Replacing the long-range repulsion in a C₁₂H₁₀ hydrocarbon with one square and one hexagon by a short-range lower bound

The molecule is C₁₂H₁₀, with the SMILES C=CC1=C2C=CC(=C)C=C2C1=C. Its 12 carbons, numbered in that order, have one π orbital each, and the 13 bonds are 1–2–…–8, 9–10–11–12, 3–11, 4–10 and 7–9. The Hamiltonian is H = −Σ tᵢⱼhᵢⱼ + U Σ nᵢ↑nᵢ↓ + Σ Vᵢⱼ(nᵢ − 1)(nⱼ − 1), where hᵢⱼ = Σσ (c†ᵢσ cⱼσ + h.c.) hops along a bond. The hopping tᵢⱼ is 2.6 eV on 1–2, 3–4, 5–6, 7–8, 9–10 and 11–12, and 2.2 eV on the other bonds, with U = 11.13 eV. The geometry is idealized as flat, with bonds of 1.4 Å, regular rings, radial bonds from the rings and 120° angles in the chains; 1–2–3–11 is trans. The last sum has each pair of atoms once. At r Å apart, Vᵢⱼ is the Mataga–Nishimoto form U/(1 + Ur/14.4) rounded to 0.01 eV, which at the shortest distances gives 5.35 eV at 1.40 Å, 4.40 eV at 1.98 Å and 3.87 eV at 2.425 Å.

E₀ is the lowest energy of this finite Pariser–Parr–Pople model with 12 π electrons. How much of the repulsion can a short-range model keep, while staying below it as an operator?

Bounds are rounded outwards (lower ones down, upper ones up), and the uniform repulsion W is rounded down. Errors come from the printed numbers.

Up to one-body terms the repulsion is ½Σᵢⱼ Vᵢⱼnᵢnⱼ, with Vᵢᵢ = U. Some of its rows are:
atom 1: 11.13, 5.35, 3.87, 3.28, 2.92, 2.28, 2.03, 1.70, 2.12, 2.59, 2.83, 2.38
atom 2: 5.35, 11.13, 5.35, 3.71, 2.93, 2.32, 2.16, 1.79, 2.38, 3.08, 3.71, 3.08
atom 3: 3.87, 5.35, 11.13, 5.35, 3.60, 2.81, 2.68, 2.13, 3.10, 4.40, 5.35, 3.71
atom 4: 3.28, 3.71, 5.35, 11.13, 5.35, 3.87, 3.52, 2.62, 3.87, 5.35, 4.40, 3.08
atom 5: 2.92, 2.93, 3.60, 5.35, 11.13, 5.35, 3.87, 2.88, 3.52, 3.87, 3.10, 2.38
atom 6: 2.28, 2.32, 2.81, 3.87, 5.35, 11.13, 5.35, 3.87, 3.87, 3.52, 2.68, 2.16

Put xᵢ = nᵢ − 1, so that Σxᵢ = 0; all eigenvalues below are on such neutral vectors. If V − W is positive semidefinite on them, dropping ½x·(V − W)x can only lower the energy. This is Onsager's argument, and it leaves the repulsion W and a one-body potential. The simpler model's ground state, tried in the full H, also gives an upper bound. A uniform on-site W can be as large as V's least eigenvalue, 4.412 eV, whose charge pattern is (0.06, −0.18, 0.41, −0.45, 0.25, −0.19, 0.23, −0.05, −0.26, 0.44, −0.39, 0.13). With W = 4.41 eV, the dropped term's mean in H's numerical ground state is spread over V's eigenvectors as follows.

eigenvalue v | ⟨x²⟩ along it | ½(v − 4.41)⟨x²⟩
4.412 | 0.5564 | 0.001
4.780 | 0.4866 | 0.090
5.063 | 0.5103 | 0.167
5.263 | 0.4218 | 0.180
5.675 | 0.4814 | 0.304
6.263 | 0.4288 | 0.397
7.124 | 0.2467 | 0.335
8.129 | 0.1360 | 0.253
9.919 | 0.1542 | 0.425
11.472 | 0.0668 | 0.236
15.925 | 0.0678 | 0.390

A small semidefinite program then chooses, for each of three ranges, a W that is positive semidefinite on neutral vectors and makes that mean nearly least, and V − W ⪰ 0 is checked exactly after rounding. The longest-ranged W is not shown. The table has each entry where some W isn't 0.

atom or pair | V | W on-site | W up to one bond
1 | 11.13 | 7.04 | 7.42
2 | 11.13 | 3.67 | 6.93
3 | 11.13 | 5.07 | 5.68
4 | 11.13 | 3.75 | 5.71
5 | 11.13 | 4.87 | 6.53
6 | 11.13 | 5.19 | 6.20
7 | 11.13 | 3.31 | 5.76
8 | 11.13 | 7.23 | 6.58
9 | 11.13 | 5.18 | 6.37
10 | 11.13 | 4.47 | 5.64
11 | 11.13 | 3.04 | 5.78
12 | 11.13 | 7.18 | 7.10
1–2 | 5.35 | 0 | 1.62
2–3 | 5.35 | 0 | 0.92
3–4 | 5.35 | 0 | 0.50
3–11 | 5.35 | 0 | 0.55
4–5 | 5.35 | 0 | 0.98
4–10 | 5.35 | 0 | 0.52
5–6 | 5.35 | 0 | 0.93
6–7 | 5.35 | 0 | 0.70
7–8 | 5.35 | 0 | 0.66
7–9 | 5.35 | 0 | 0.79
9–10 | 5.35 | 0 | 0.80
10–11 | 5.35 | 0 | 0.55
11–12 | 5.35 | 0 | 0.94

Each interacting model's energy is certified by Barta's inequality in Lieb's cone of spin-reflection-positive states, in about 14 s. The best determinant found, which breaks spin symmetry with |n↑ − n↓| up to 0.71, gives −20.204 eV, which is 2.739 eV above the last row's upper bound. Errors are measured from that bound, as shares of this correlation energy.

W | largest eigenvalue of V − W | dropped term's mean in H's state | Σ⟨nᵢ↑nᵢ↓⟩ in the simpler model | E₀ ≥ | E₀ ≤ | lower bound's error
none (Hartree) | 15.93 | 10.620 | 3.00 | −37.361 | −18.827 | 526%
uniform on-site | 11.52 | 2.778 | 2.11 | −26.114 | −22.458 | 116%
on-site | 11.09 | 1.951 | 1.98 | −25.166 | −22.606 | 81%
up to one bond | 8.15 | 0.922 | 1.89 | −23.941 | −22.854 | 36%
up to two bonds | 4.16 | 0.398 | 1.82 | −23.357 | −22.927 | 15%
all of V | 0.00 | 0.000 | 1.78 | −22.944 | −22.943 | –

Cutting V off in the fluctuations x, while keeping the one-body potential, isn't safe. Taking U alone or U and the bonds' Vᵢⱼ as W leaves least eigenvalues of −6.72 and −8.51 eV in V − W, and gives energies of about −15.857 and −23.667 eV, the first of which is above E₀.